Order of two Bloch levels at Y in a rectangular lattice with plane group p2mm

A particle in the infinite continuum has H = −∇² + V, with

V = 0.4 C₁ − 0.5 C₂
C₁ = cos y
C₂ = cos x cos y

The coordinates are the phases bᵢ·r of the cell's reciprocal basis, so ∇² = ∂x² + 0.75∂y², with energies in units of ħ²b₁²/2m. Reciprocal vectors G = (h, j) have integer entries, and |G|² = h² + 0.75j².

At Bloch vector k = (0, 1/2), sector A is even under (x, y) → (−x, −y) and (x, −y). Sector B is even under (−x, y), and odd under (x, −y). Bound their lowest levels, E_A and E_B, and Δ = E_B − E_A.

Bounds are rounded outwards (lower ones down, upper ones up). Percentages, and bounds on Δ for this V, come from the printed numbers.

Term by term, V ≥ v = −(0.4×1 + 0.5×1) = −0.9.

Sector A has symmetrized waves of kinetic energy 0.1875, 1.1875, 1.6875, …, of which six are needed.

function | kinetic energy t | mean square
f₁ = cos(y/2) | 0.1875 | 1/2
f₂ = cos x cos(y/2) | 1.1875 | 1/4
f₃ = cos(3y/2) | 1.6875 | 1/2
f₄ = cos x cos(3y/2) | 2.6875 | 1/4
f₅ = cos 2x cos(y/2) | 4.1875 | 1/4
f₆ = cos 2x cos(3y/2) | 5.6875 | 1/4

C₁f₁ = (1/2) f₁ + (1/2) f₃
C₂f₁ = (1/2) f₂ + (1/2) f₄
Vf₁ = 0.2 f₁ − 0.25 f₂ + 0.2 f₃ − 0.25 f₄
C₁f₂ = (1/2) f₂ + (1/2) f₄
C₂f₂ = (1/4) f₁ + (1/4) f₃ + (1/4) f₅ + (1/4) f₆
Vf₂ = −0.125 f₁ + 0.2 f₂ − 0.125 f₃ + 0.2 f₄ − 0.125 f₅ − 0.125 f₆

So f₁ has energy θ = 0.1875 + 0.2 = 0.3875, and squared couplings (after normalization) w₂ = 0.25²/2 = 0.03125, w₃ = 0.2² = 0.04 and w₄ = 0.25²/2 = 0.03125. Orthogonal to f₁ and f₂, H ≥ t + v ≥ 1.6875 − 0.9 = 0.7875. So E = 0.28 is a lower bound if the Schur complement of H − E on f₁ and f₂ is nonnegative. Each other function lowers that by at most the product of its couplings over t + v − E, which leaves 1/2 × [[a, b], [b, c]], with
a = 0.1075 − 0.04/0.5075 − 0.03125/1.5075 ≥ 0.0079
c = 0.55375 − 0.015625/0.5075 − 0.02/1.5075 − 0.0078125/3.0075 − 0.0078125/4.5075 ≥ 0.5053
|b| = |−0.125 + 0.025/0.5075 + 0.025/1.5075| ≤ 0.0592
As a > 0 and ac ≥ b², E_A ≥ 0.28. From above, f₁ + u f₂ has energy (0.3875 − 0.25 u + 0.69375 u²)/(1 + 0.5 u²), and u = 0.24 gives E_A ≤ 0.358.

Sector B starts at t = 0.1875, 1.1875, 1.6875, …, of which six are needed.

function | t | mean square
g₁ = sin(y/2) | 0.1875 | 1/2
g₂ = cos x sin(y/2) | 1.1875 | 1/4
g₃ = sin(3y/2) | 1.6875 | 1/2
g₄ = cos x sin(3y/2) | 2.6875 | 1/4
g₅ = cos 2x sin(y/2) | 4.1875 | 1/4
g₆ = cos 2x sin(3y/2) | 5.6875 | 1/4

C₁g₁ = −(1/2) g₁ + (1/2) g₃
C₂g₁ = −(1/2) g₂ + (1/2) g₄
Vg₁ = −0.2 g₁ + 0.25 g₂ + 0.2 g₃ − 0.25 g₄
C₁g₂ = −(1/2) g₂ + (1/2) g₄
C₂g₂ = −(1/4) g₁ + (1/4) g₃ − (1/4) g₅ + (1/4) g₆
Vg₂ = 0.125 g₁ − 0.2 g₂ − 0.125 g₃ + 0.2 g₄ + 0.125 g₅ − 0.125 g₆

Here θ = 0.1875 − 0.2 = −0.0125, and w₂ = 0.25²/2 = 0.03125, w₃ = 0.2² = 0.04 and w₄ = 0.25²/2 = 0.03125. Keeping g₁ and g₂, with E = −0.125 below 1.6875 − 0.9:
a = 0.1125 − 0.04/0.9125 − 0.03125/1.9125 ≥ 0.0523
c = 0.55625 − 0.015625/0.9125 − 0.02/1.9125 − 0.0078125/3.4125 − 0.0078125/4.9125 ≥ 0.5247
|b| = |0.125 + 0.025/0.9125 + 0.025/1.9125| ≤ 0.1655
As a > 0 and ac ≥ b², E_B ≥ −0.125. From above, g₁ + u g₂ has energy (−0.0125 + 0.25 u + 0.49375 u²)/(1 + 0.5 u²), and u = −0.24 gives E_B ≤ −0.042.

So far −0.483 ≤ Δ ≤ −0.322, which already puts B lower. Now let P project on a sector's n functions of least kinetic energy, listed above or not. Ritz's upper bound ignores the rest. Schur's lower bound keeps the couplings to them, but lowers V to −0.9 among them. Aronszajn's lowers W = V + 0.9 ≥ 0 to WP(PWP)⁻¹PW, and also bounds the second level, which Temple's inequality needs.

sector | n | Ritz (upper) | Schur | Aronszajn | Temple | (upper − best lower)/splitting | time
A | 1 | 0.39 | 0.12 | 0.14 | −1.36 | 60% | 2 ms
A | 3 | 0.336 | 0.320 | 0.321 | 0.310 | 3.6% | 2 ms
A | 8 | 0.3260696 | 0.3260599 | 0.3260600 | 0.3259913 | 0.0023% | 2 ms
A | 18 | 0.32606083 | 0.32606082 | 0.32606082 | 0.32606081 | 2.4×10⁻⁶% | 3 ms
B | 1 | −0.01 | −0.15 | −0.13 | −0.28 | 29% | 4 ms
B | 3 | −0.072 | −0.097 | −0.095 | −0.117 | 5.5% | 3 ms
B | 8 | −0.089287 | −0.089304 | −0.089304 | −0.089414 | 0.0041% | 4 ms
B | 18 | −0.08930223 | −0.08930225 | −0.08930225 | −0.08930227 | 4.8×10⁻⁶% | 4 ms

Hence −0.41536308 ≤ Δ ≤ −0.41536305, and B is lower. Among all the levels at this k (uncertified), E_A is band 2 and E_B is band 1.

First-order perturbation theory gives Δ = −0.4. Second order gives 0.3875 − 0.03125/1 − 0.04/1.5 − 0.03125/2.5 ≈ 0.3171 for A, which is provably too low, by about 2.2% of |Δ|. For B it gives −0.0125 − 0.03125/1 − 0.04/1.5 − 0.03125/2.5 ≈ −0.0829, which is provably too high, by about 1.5% of |Δ|.

With λV in place of V, second order predicts Δ ≈ −0.4 λ.

λ | predicted | certified Δ
−1 | 0.400 | [0.415, 0.416]
0.25 | −0.100 | [−0.101, −0.100]
0.5 | −0.200 | [−0.203, −0.202]
1 | −0.400 | [−0.416, −0.415]
2 | −0.800 | [−0.887, −0.886]
4 | −1.60 | [−1.81, −1.80]